NH⁷⁺ at a bond length of 1, lowest π state: a moment bootstrap for the energy, and which identities to add

An electron moves around two fixed nuclei on the z axis: A, of charge 7, at z = −0.5, and B, of charge 1, at z = 0.5. Its distances are a from A and b from B. E is the lowest level with angular momentum 1 about the z axis. In atomic units, without the constant Coulomb energy between A and B,
  H = −∇²/2 + V, with V = −7/a − 1/b.
A large variational calculation gives E ≈ −7.02139 (computed), and the continuum for this symmetry starts at 0. The task is to prove a lower bound without a basis set.

Use the prolate spheroidal coordinates λ = a + b and μ = a − b, and let p = λ² − μ², so that λ ≥ 1, −1 ≤ μ ≤ 1 and V = 12μ/p − 16λ/p. The lowest state is unique and has no nodes beyond those that its symmetry forces, so it is χ times a function of λ and μ, where χ = x + iy. As ∇²χ = 0, ∇²(χf) = χΔf, where Δf = ∇²f + 2∇χ·∇f/χ. Then
  |∇λ|² = 4(λ² − 1)/p, |∇μ|² = 4(1 − μ²)/p, ∇λ·∇μ = 0, Δλ = 16λ/p, Δμ = −16μ/p.

Let ψ be the lowest state, ⟨X⟩ the mean of X with weight |ψ|², and g = ∇ ln(ψ/χ). For any function f, ⟨f(H − E)⟩ = 0, which after integrating by parts reads
  ⟨f|g|²/2 + f(V − E) − Δf/4⟩ = 0.
For any vector field Y, integrating by parts gives
  ⟨Y·g + div Y/2⟩ = 0,
where div includes the weight |χ|², so that div(h∇v) = ∇h·∇v + hΔv. Here Y and ∇f must stay bounded near the charges, have no jumps, and grow at most like a power, so that no boundary term is left. The bootstrap keeps a few of these identities, forgets that they come from a wave function, and allows any probability distribution of the configuration and of g that satisfies them. The bound is the lowest energy of any allowed distribution. An identity that this distribution already satisfies can't improve it alone. One that it violates may not either, if other distributions tie with it. To prove a bound, add the identities with multipliers, so that f and Y become sums. Completing the square in g gives
  ⟨f(V − E) − Δf/4 + div Y/2 − |Y|²/(2f)⟩ ≤ 0, provided that f ≥ 0.
So if the function in these brackets is nowhere negative with E₀ in place of E, then (E − E₀)⟨f⟩ ≥ 0, and E ≥ E₀. “Proved” means that this was verified rigorously for all configurations by Bernstein subdivision. Proved bounds are rounded down, and the gaps and their percentages come from the bounds and E as printed. Limits are for ε → 0⁺, and a vanishing probability can still add to a mean that is large there. The distributions are rounded, so they meet even the kept identities only to within about 3% of their terms.

Each round scans a list of 28 simple identities for single additions, taking each f with its matching Y. It also looks for groups, by adding all the identities up to some degree and, if they gain, dropping the least useful in turn. It sets aside additions that gain too little, are numerically doubtful, or would bring more than 6 new identities or 17 in all. Of the rest it keeps the one with the largest estimate of ln(old gap/new gap)/(n + 1), even if another has a better bound. Here n is the number of identities added, and the gap is to the computed E. Any other additions shown are picked afterwards, and only if their bounds are worse and don't nearly tie. The tests on the distributions also come afterwards, and play no part in the choice.

Start with (1) and (2):
  (1) f = 1: ⟨|g|²⟩/2 + 12⟨μ/p⟩ − 16⟨λ/p⟩ − E = 0.
  (2) Y = ∇λ: ⟨∇λ·g⟩ + 8⟨λ/p⟩ = 0.
With f = 1 and Y = 3.5∇λ, E ≥ −24.5 is proved, which leaves a gap of 17 to the computed E.
The allowed distribution with the lowest energy is about this one (computed), which no wave function has:
  probability 1 at λ = 1/ε + 1, μ = 0 (far away, in the midplane), with g = −3.5∇λ
  probability 3.5ε at λ = 1, μ = ε − 1 (at A), with g = −3.5∇λ

Round 1. Some of the candidate identities, tested on this distribution with E = −24.5:
  (3) Y = μ²∇λ: ⟨μ²∇λ·g⟩ + 8⟨λμ²/p⟩ = 0.
    Here the left side is 0 + 14.0 ≈ 14.0.
  (4) Y = μ∇μ: ⟨μ∇μ·g⟩ + 2⟨1/p⟩ − 10⟨μ²/p⟩ = 0.
    Here the left side is 0 + 3.5 − 17.5 ≈ −14.0.
  (5) Y = ∇μ: ⟨∇μ·g⟩ − 8⟨μ/p⟩ = 0.
    Here the left side is 0 + 14.0 ≈ 14.0.
  (6) f = μ: ⟨μ|g|²⟩/2 + 4⟨μ/p⟩ − 16⟨λμ/p⟩ + 12⟨μ²/p⟩ − E⟨μ⟩ = 0.
    Here the left side is 0 − 7.0 + 28.0 + 21.0 + 0 ≈ 42.0.
  (7) Y = μ∇λ: ⟨μ∇λ·g⟩ + 8⟨λμ/p⟩ = 0.
    Here the left side is 0 − 14.0 ≈ −14.0.
Adding identities to those kept so far would give (computed):
  (3): no gain (meaning under about 1% of what is left to gain)
  (4): E ≥ −8.45
  (5): E ≥ −8.00
  (6) and (7): E ≥ −21.39
  (4) and (5): E ≥ −7.12
Keep (4) and (5). With f = 1 and Y = 1.83∇λ + (1.53 − 0.22μ)∇μ, E ≥ −7.121 is proved, which leaves a gap of 0.10.
The allowed distribution with the lowest energy is about this one (computed), which no wave function has:
  probability 0.931 at λ = 1.69, μ = −0.61 (0.54 from A), with g = −1.83∇λ − 1.66∇μ
  probability 0.069 at λ = 1.7, μ = 1 (on the axis, 0.35 from B), with g = −1.83∇λ − 1.31∇μ

Round 2. Some of the candidate identities, tested on this distribution with E = −7.121:
  (7) as above.
    Here the left side is 2.60 − 2.59 ≈ 0.01.
  (8) Y = μ²∇μ: ⟨μ²∇μ·g⟩ + 4⟨μ/p⟩ − 12⟨μ³/p⟩ = 0.
    Here the left side is −0.581 − 0.768 + 0.583 ≈ −0.766.
  (9) f = λ: ⟨λ|g|²⟩/2 − 4⟨λ/p⟩ − 16⟨λ²/p⟩ + 12⟨λμ/p⟩ − E⟨λ⟩ = 0.
    Here the left side is 10.9 − 2.8 − 18.8 − 3.9 + 12.0 ≈ −2.6.
  (10) Y = λ∇λ: ⟨λ∇λ·g⟩ + 10⟨λ²/p⟩ − 2⟨1/p⟩ = 0.
    Here the left side is −9.5 + 11.8 − 0.8 ≈ 1.5.
Adding identities to those kept so far would give (computed):
  (7): no gain
  (8): E ≥ −7.065
  (9) and (10): no gain
Keep (8). With f = 1 and Y = 1.82∇λ + (1.575 − 0.202μ − 0.075μ²)∇μ, E ≥ −7.067 is proved, which leaves a gap of 0.046.
The allowed distribution with the lowest energy is about this one (computed), which no wave function has:
  probability 0.827 at λ = 1.69, μ = −0.44 (0.63 from A), with g = −1.82∇λ − 1.65∇μ
  probability 0.15 at λ = 1.7, μ = −1 (on the axis, 0.35 from A), with g = −1.82∇λ − 1.7∇μ
  probability 0.023 at λ = 1.7, μ = 1 (on the axis, 0.35 from B), with g = −1.82∇λ − 1.3∇μ

Round 3. Some of the candidate identities, tested on this distribution with E = −7.067:
  (6) as above.
    Here the left side is −3.12 − 0.82 + 5.52 + 1.82 − 3.47 ≈ −0.07.
  (7) as above.
    Here the left side is 2.77 − 2.76 ≈ 0.01.
  (10) as above.
    Here the left side is −9.2 + 11.5 − 0.8 ≈ 1.5.
  (11) f = μ²: ⟨μ²|g|²⟩/2 − 2⟨1/p⟩ + 10⟨μ²/p⟩ − 16⟨λμ²/p⟩ + 12⟨μ³/p⟩ − E⟨μ²⟩ = 0.
    Here the left side is 2.15 − 0.80 + 1.52 − 4.12 − 1.12 + 2.35 ≈ −0.02.
  (3) as above.
    Here the left side is −2.07 + 2.06 ≈ −0.01.
  (12) f = λ²: ⟨λ²|g|²⟩/2 + 2⟨1/p⟩ − 10⟨λ²/p⟩ − 16⟨λ³/p⟩ + 12⟨λ²μ/p⟩ − E⟨λ²⟩ = 0.
    Here the left side is 18.1 + 0.8 − 11.5 − 31.2 − 7.0 + 20.2 ≈ −10.6.
  (13) Y = λ∇μ: ⟨λ∇μ·g⟩ − 8⟨λμ/p⟩ = 0.
    Here the left side is −2.79 + 2.76 ≈ −0.03.
Adding identities to those kept so far would give (computed):
  (3), (6), (7), (10), (11) and (12): E ≥ −7.026
  (6) and (7): E ≥ −7.063
  (7): no gain
  (13): no gain
Keep (3), (6), (7), (10), (11) and (12). Leaving one of them out would give, for example (computed):
  (6), (7), (10), (11) and (12) alone: E ≥ −7.034
  (3), (6), (7), (10) and (12) alone: E ≥ −7.034
With f = 1 − 0.1132μ + 0.0037λ² − 0.148μ² and Y = (1.7709 + 0.048λ − 0.2μ − 0.28μ²)∇λ + (1.5486 − 0.5037μ − 0.301μ²)∇μ, E ≥ −7.026 is proved, which leaves a gap of 0.0046.
The allowed distribution with the lowest energy is about this one (computed), which no wave function has:
  probability 0.552 at λ = 1.48, μ = −0.52 (0.48 from A), with g = −1.82∇λ − 1.68∇μ
  probability 0.21 at λ = 2.66, μ = −0.24 (1.2 from A), with g = −1.85∇λ − 1.58∇μ
  probability 0.11 at λ = 2.5, μ = −1 (on the axis, 0.75 from A), with g = −1.83∇λ − 1.77∇μ
  probability 0.068 at λ = 1.54, μ = −1 (on the axis, 0.27 from A), with g = −1.81∇λ − 1.8∇μ
  probability 0.04 at λ = 2.8, μ = 0.2 (1.3 from B), with g = −1.85∇λ − 1.44∇μ
  probability 0.02 at λ = 1.08, μ = 0.55 (0.27 from B), with g = −1.81∇λ − 1.32∇μ

Round 4. Some of the candidate identities, tested on this distribution with E = −7.026:
  (14) f = λμ: ⟨λμ|g|²⟩/2 + 12⟨λμ²/p⟩ − 16⟨λ²μ/p⟩ − E⟨λμ⟩ = 0.
    Here the left side is −5.87 + 3.08 + 9.66 − 6.35 ≈ 0.52.
  (15) Y = λμ∇λ: ⟨λμ∇λ·g⟩ + 10⟨λ²μ/p⟩ − 2⟨μ/p⟩ = 0.
    Here the left side is 5.39 − 6.04 + 0.43 ≈ −0.22.
  (16) Y = μ³∇μ: ⟨μ³∇μ·g⟩ + 6⟨μ²/p⟩ − 14⟨μ⁴/p⟩ = 0.
    Here the left side is 0.19 + 0.94 − 1.31 ≈ −0.18.
  (17) Y = λ²∇λ: ⟨λ²∇λ·g⟩ + 12⟨λ³/p⟩ − 4⟨λ/p⟩ = 0.
    Here the left side is −23.2 + 25.7 − 2.7 ≈ −0.2.
Adding identities to those kept so far would give (computed):
  (14) and (15): E ≥ −7.0254
  (16): E ≥ −7.0245
  (17): E ≥ −7.0255
  (15): E ≥ −7.0255
Keep (16). With f = 1 − 0.0585μ + 0.0037λ² − 0.077μ² and Y = (1.77051 + 0.048λ − 0.1μ − 0.15μ²)∇λ + (1.57798 − 0.343μ − 0.198μ² − 0.013μ³)∇μ, E ≥ −7.0247 is proved, which leaves a gap of 0.0033.
One more round was tried, but did not end in a better proved bound.

With 12 identities, the gap is 0.019% of the first one, and 0.047% of the binding energy.